Ground-state bootstrap of an anharmonic well in a magnetic field

A spinless particle of unit mass and charge moves in ℝ², with ħ = 1, in a uniform field B = 2 across the plane. H = ½(p − A)² + V, with A = ½B(−y, x) and
  V = 0.25(x² + y²) − 0.1(x² + y²)² + 3x²y² + 0.25(x² + y²)³.
Bound the ground energy E₀ on both sides.

Bounds, including those on V and trial energies, are rounded outwards (lower ones down, upper ones up). Widths, growth factors and percentages come from the printed numbers, and keep two significant digits.

Expanded,
  H = 0.5p_x² + 0.5p_y² − xp_y + yp_x + 0.25x⁶ + 0.75x⁴y² + 0.75x²y⁴ + 0.25y⁶ − 0.1x⁴ + 2.8x²y² − 0.1y⁴ + 0.75x² + 0.75y².
Means are averaged over the symmetries (x, y) → (−x, −y); y → −y with complex conjugation; (x, y) → (y, −x). The equations of motion are
  i[H, x] = p_x + y
  i[H, y] = p_y − x
  i[H, p_x] = p_y − 1.5x⁵ − 3x³y² − 1.5xy⁴ + 0.4x³ − 5.6xy² − 1.5x
  i[H, p_y] = −p_x − 1.5x⁴y − 3x²y³ − 1.5y⁵ − 5.6x²y + 0.4y³ − 1.5y
and stationarity gives
  O = xp_x: ⟨p_x²⟩ + ⟨xp_y⟩ + ⟨yp_x⟩ − 1.5⟨x⁶⟩ − 3⟨x⁴y²⟩ − 1.5⟨x²y⁴⟩ + 0.4⟨x⁴⟩ − 5.6⟨x²y²⟩ − 1.5⟨x²⟩ = 0
  O = yp_y: ⟨p_y²⟩ − ⟨xp_y⟩ − ⟨yp_x⟩ − 1.5⟨x⁴y²⟩ − 3⟨x²y⁴⟩ − 1.5⟨y⁶⟩ − 5.6⟨x²y²⟩ + 0.4⟨y⁴⟩ − 1.5⟨y²⟩ = 0
No operator lowers the ground energy, so ⟨O†[H, O]⟩ ≥ 0:
  O = x − iy: −⟨xp_y⟩ + ⟨yp_x⟩ + ⟨x²⟩ + ⟨y²⟩ + 1 ≥ 0
  O = p_x + ip_y: −⟨p_x²⟩ − ⟨p_y²⟩ + 1.5⟨x⁵p_y⟩ − 1.5⟨x⁴yp_x⟩ + 3⟨x³y²p_y⟩ − 3⟨x²y³p_x⟩ + 1.5⟨xy⁴p_y⟩ − 1.5⟨y⁵p_x⟩ − 0.4⟨x³p_y⟩ − 5.6⟨x²yp_x⟩ + 5.6⟨xy²p_y⟩ + 0.4⟨y³p_x⟩ + 1.5⟨xp_y⟩ − 1.5⟨yp_x⟩ + 4.5⟨x⁴⟩ + 9⟨x²y²⟩ + 4.5⟨y⁴⟩ + 2.2⟨x²⟩ + 2.2⟨y²⟩ + 1.5 ≥ 0
  O = p_x − ip_y: ⟨p_x²⟩ + ⟨p_y²⟩ − 1.5⟨x⁵p_y⟩ + 1.5⟨x⁴yp_x⟩ − 3⟨x³y²p_y⟩ + 3⟨x²y³p_x⟩ − 1.5⟨xy⁴p_y⟩ + 1.5⟨y⁵p_x⟩ + 0.4⟨x³p_y⟩ + 5.6⟨x²yp_x⟩ − 5.6⟨xy²p_y⟩ − 0.4⟨y³p_x⟩ − 1.5⟨xp_y⟩ + 1.5⟨yp_x⟩ + 4.5⟨x⁴⟩ + 9⟨x²y²⟩ + 4.5⟨y⁴⟩ + 2.2⟨x²⟩ + 2.2⟨y²⟩ + 1.5 ≥ 0
  O = p_x − ix: −⟨p_x²⟩ + ⟨xp_y⟩ − ⟨yp_x⟩ − 1.5⟨x⁶⟩ − 3⟨x⁴y²⟩ − 1.5⟨x²y⁴⟩ + 4.15⟨x⁴⟩ − 1.1⟨x²y²⟩ + 0.75⟨y⁴⟩ − 2.1⟨x²⟩ + 2.8⟨y²⟩ + 1.25 ≥ 0
  O = p_y − iy: −⟨p_y²⟩ + ⟨xp_y⟩ − ⟨yp_x⟩ − 1.5⟨x⁴y²⟩ − 3⟨x²y⁴⟩ − 1.5⟨y⁶⟩ + 0.75⟨x⁴⟩ − 1.1⟨x²y²⟩ + 4.15⟨y⁴⟩ + 2.8⟨x²⟩ − 2.1⟨y²⟩ + 1.25 ≥ 0
Products of x and p are Weyl-ordered.

The lowest Landau level and V ≥ −0.001, which a sum of squares proves, give E₀ ≥ 0.999. With mixed moments, H equals 1.6158 + v†Gv, where the positive pivots of G's Gaussian elimination show that it is a sum of squares:
  v = (p_y, ip_x, iy³, xy², ix²y, x³, iy, x), G = [0.5, −0.2506, −0.0854, 0, −0.4611, 0, −0.8079, −0.5; −0.2506, 0.5, 0, 0.4611, 0, 0.0854, 0.5, 0.8079; −0.0854, 0, 0.25, −0.0527, 0.0853, −0.00982, −0.05, 0.0217; 0, 0.4611, −0.0527, 0.5794, −0.2847, 0.0853, 0.1171, 0.7; −0.4611, 0, 0.0853, −0.2847, 0.5794, −0.0527, 0.7, 0.1171; 0, 0.0854, −0.00982, 0.0853, −0.0527, 0.25, 0.0217, −0.05; −0.8079, 0.5, −0.05, 0.1171, 0.7, 0.0217, 1.4673, 0.9494; −0.5, 0.8079, 0.0217, 0.7, 0.1171, −0.05, 0.9494, 1.4673], pivots ≈ 0.50, 0.37, 0.23, 0.012, 0.0098, 0.20, 0.0014, 0.0014
So E₀ ≥ 1.6158.

By themselves, squares O†O with O above weight 3 add nothing, since their leading terms can't cancel. They count in the rows that impose both ⟨O†O⟩ ≥ 0 and ⟨O†[H, O]⟩ ≥ 0. The weights are 1 for x and y and 3 for each momentum. The table has the least and greatest ⟨H⟩ that the constraints allow, for all O up to a weight, from exactly checked semidefinite duals. The width between them is relative to E₀ − min V ≈ 1.66.

constraints | free moments | lower | upper | width | seconds
squares only | 9 | 1.617 | none | — | 0.02
both, weight 3 | 11 | 1.617 | 2.22 | 0.36 | 0.06
both, weight 4 | 18 | 1.6507 | 1.690 | 0.024 | 0.1
both, weight 5 | 28 | 1.65981 | 1.6615 | 0.0010 | 0.2
both, weight 6 | 37 | 1.660099 | 1.660152 | 3.2×10⁻⁵ | 0.7
both, weight 7 | 52 | 1.66011431 | 1.66011440 | 5.4×10⁻⁸ | 2

A trial state with 46 oscillator states a mode gives E₀ ≤ 1.66011434. With constraints left out at weight 5, each bound's distance from the opposite end of the best interval, [1.66011431, 1.66011434], grows by the factor in brackets:

restriction | lower | upper
momenta appear in no product | 1.6503 (×32) | 2.01 (×250)
no O above weight 3 mixes variables | 1.6536 (×21) | 1.86 (×140)
⟨O†[H, O]⟩ ≥ 0 only to weight 4, stationarity kept | 1.65981 (×1.0) | 1.6700 (×7.1)
⟨O†O⟩ only to weight 4 | 1.6513 (×29) | 1.686 (×19)

With ⟨H⟩ at most the trial state's energy, the constraints bound other means, beside uncertified values.

mean of | certified at weight 5 | an optimum with squares only
L = xp_y − yp_x | [0.0028, 0.0040] | 0.026
x² + y² | [0.4961, 0.4976] | 0.53
(x² + y²)² | [0.4558, 0.4581] | 0.51

The trial states (x + iy)ᵐ exp(−(x² + y²)/4v) have energies
  m = 0: 0.25/v + 1.5v + 2.2v² + 12v³ ≤ 1.695 at v = 0.24
  m = 1: 0.5/v − 1 + 3v + 6.6v² + 48v³ ≤ 2.747 at v = 0.21
At B = 0, weight 5 and a trial state put the ground energy in [1.40136, 1.40189], so the diamagnetic shift is in [0.258224, 0.258755]. Keeping the zero-field state adds B²⟨x² + y²⟩/8 ≈ 0.2724, which is 5.3% above the shift's upper bound. In other fields, at weight 5:

B | E₀ | ⟨xp_y − yp_x⟩
1 | [1.4682, 1.4701] | [0.0013, 0.0028]
3 | [1.9525, 1.9540] | [0.0038, 0.0063]
4 | [2.3182, 2.3194] | [0.0045, 0.0073]